One electron on the bare nuclei of C₂H₆O₂Si (SMILES COC(=O)[SiH3])

The 11 nuclei of C₂H₆O₂Si are fixed by this idealized Z-matrix, in bohr and degrees:
C1
O2 C1 2.7
C3 O2 2.6 C1 114
O4 C3 2.3 O2 125 C1 0
Si5 C3 3.55 O2 117 C1 180
H6 C1 2.05 O2 110 C3 60
H7 C1 2.05 O2 110 C3 −60
H8 C1 2.05 O2 108 C3 180
H9 Si5 2.8 C3 112 O2 −125
H10 Si5 2.8 C3 112 O2 −5
H11 Si5 2.8 C3 112 O2 110
One nonrelativistic electron in ℝ³ has H = −½Δ − Σ Zᵢ/rᵢ in atomic units. We enclose the deepest levels of this ion, C₂H₆O₂Si⁴⁷⁺.

Bounds are rounded outwards (lower ones down, upper ones up). Percentages come from the printed numbers.

Near a nucleus Z, the other 10 attract by Φ + U₁ + U₂ + …, where the multipole Uₗ has the angular mean square (Mₗrˡ)²/(2l+1), so M₁ is the field. Its 1s level should be near e = −Z²/2 − Φ. Distances are shown rounded, but all sums use them unrounded.
O2: Φ = 6/2.7 + 6/2.6 + 8/4.35 + 14/5.27 + 2×1/3.91 + 1/3.86 + 1/7.24 + 1/5.79 + 1/7.04 ≈ 10.251, so e ≈ −42.251. The fields, 0.89 from C3, 0.82 from C1, 0.50 from Si5, 0.42 from O4 and 6 more, combine to M₁ = 1.51; M₂ = 0.531 and M₃ = 0.214.
O4: Φ = 6/5.05 + 8/4.35 + 6/2.3 + 14/5.06 + 2×1/4.995 + 1/7.07 + 1/6.09 + 1/7.32 + 1/6.29 ≈ 9.407, so e ≈ −41.407. The fields, 1.1 from C3, 0.55 from Si5, 0.42 from O2, 0.24 from C1 and 6 more, combine to M₁ = 2.12; M₂ = 0.598 and M₃ = 0.219.
Si5: Φ = 6/7.74 + 8/5.27 + 6/3.55 + 8/5.06 + 2×1/8.33 + 1/9.13 + 3×1/2.8 ≈ 6.988, so e ≈ −104.988. The fields, 0.48 from C3, 0.31 from O4, 0.29 from O2, 0.13 from H9 and 6 more, combine to M₁ = 1.01; M₂ = 0.196 and M₃ = 0.079.

Cutting space into disjoint balls and their exterior, with Neumann conditions, lowers every level. For a nucleus alone in a ball of radius d, the slopes of hydrogen's regular s and p solutions at Zd give floors, in units of Z²: Si (d = 1) has its first two levels above −0.501×196 and −0.127×196; O (d = 0.7) has its first two levels above −0.503×64 and −0.181×64; C (d = 0.7) has no level under −0.522×36; H (d = 0.6) has no level under −2.557. In C3's ball the others attract by at most Σ Z/(distance − 0.7) ≈ 6/3.75 + 8/1.9 + 8/1.6 + 14/2.85 + 2×1/4.27 + 1/5.46 + 3×1/4.58, which rounds up to 17.1. The exterior's potential is harmonic, so it is lowest on some ball's surface. For each ball, here are that attraction, the floors under its first two levels, and the floor under the potential on its surface.
ball | others | first | second | surface
C1 | 12.1 | −30.9 | – | −20.7
O2 | 12.9 | −45.1 | −24.5 | −24.4
C3 | 17.1 | −35.9 | – | −25.7
O4 | 11.7 | −43.9 | −23.3 | −23.2
Si5 | 9.2 | −107.4 | −34.1 | −23.2
H6 (the worst H) | 12.7 | −15.3 | – | −14.4
So at most 3 levels lie under ρ = −35.9, set by C3's first level, and the ground energy is at least −107.4, against −1152 for the united atom. The balls tried give no ρ a full hartree above the 1s levels of C, so those aren't enclosed.

With that count, Temple's lower bound lies about σ²/(−35.9 − e) under the energy of a trial function with variance σ². A plain 1s has σ² ≈ M₁²/Z² + 9M₂²/2Z⁴ + 45M₃²/Z⁶. The factor 1 + Σ Uₗ(1/(lZ²) + r/((l+1)Z)), over l ≤ L, cancels those multipoles and gains about 9M₁²/4Z⁴ + 15M₂²/2Z⁶ + 525M₃²/8Z⁸.
O2: σ² ≈ 1.51²/64 + 0.531²/910 + 0.214²/5825 ≈ 0.036, and with every remainder bounded it is at most 0.036, costing 0.036/6.35 = 0.0057. Polarizing gains 0.0013 + 8.1×10⁻⁶ + 1.8×10⁻⁷, and leaves σ² ≤ 0.00036, 2.3×10⁻⁵, 1.3×10⁻⁵ for L = 1, 2, 3.
O4: σ² ≈ 2.12²/64 + 0.598²/910 + 0.219²/5825 ≈ 0.071, and with every remainder bounded it is at most 0.071, costing 0.071/5.51 = 0.013. Polarizing gains 0.0025 + 1.0×10⁻⁵ + 1.9×10⁻⁷, and leaves σ² ≤ 0.00063, 6.2×10⁻⁵, 5.0×10⁻⁵ for L = 1, 2, 3.
Si5: σ² ≈ 1.01²/196 + 0.196²/8537 + 0.079²/167323 ≈ 0.0052, and with every remainder bounded it is at most 0.0053, costing 0.0053/69.1 = 7.7×10⁻⁵. Polarizing gains 6.0×10⁻⁵ + 3.8×10⁻⁸ + 2.8×10⁻¹⁰, and leaves σ² ≤ 5.1×10⁻⁶, 6.7×10⁻⁸, 2.7×10⁻⁸ for L = 1, 2, 3.

Lehmann's method treats the 3 functions together: if (H−λ)(H−ρ) is negative on the span of m of them, m levels lie between λ and ρ. Terms between sites are bounded by Cauchy–Schwarz. This and Ritz's upper bounds take 0.3 s of interval arithmetic. The table has each level's enclosure without polarization, its widths before rounding as L grows, and the best enclosure.
level | near | L=0 | widths at L=1, 2, 3 | best | width/Φ
1 | Si5 | [−104.987847, −104.987770] | 7×10⁻⁸, 9×10⁻¹⁰, 3×10⁻¹⁰ | [−104.987830959, −104.987830958] | 1×10⁻⁸%
2 | O2 | [−42.2567, −42.2509] | 6×10⁻⁵, 3×10⁻⁶, 2×10⁻⁶ | [−42.252256, −42.252253] | 3×10⁻⁵%
3 | O4 | [−41.421, −41.407] | 0.0001, 1×10⁻⁵, 8×10⁻⁶ | [−41.409809, −41.409801] | 9×10⁻⁵%

The O levels spread over at least 0.842, from O2 up to O4. To more digits O4's e is in [−41.4073044, −41.4073043], so level 3 lies between 0.00249 and 0.00251 below it. The balls' −107.4 was 2.3% too low.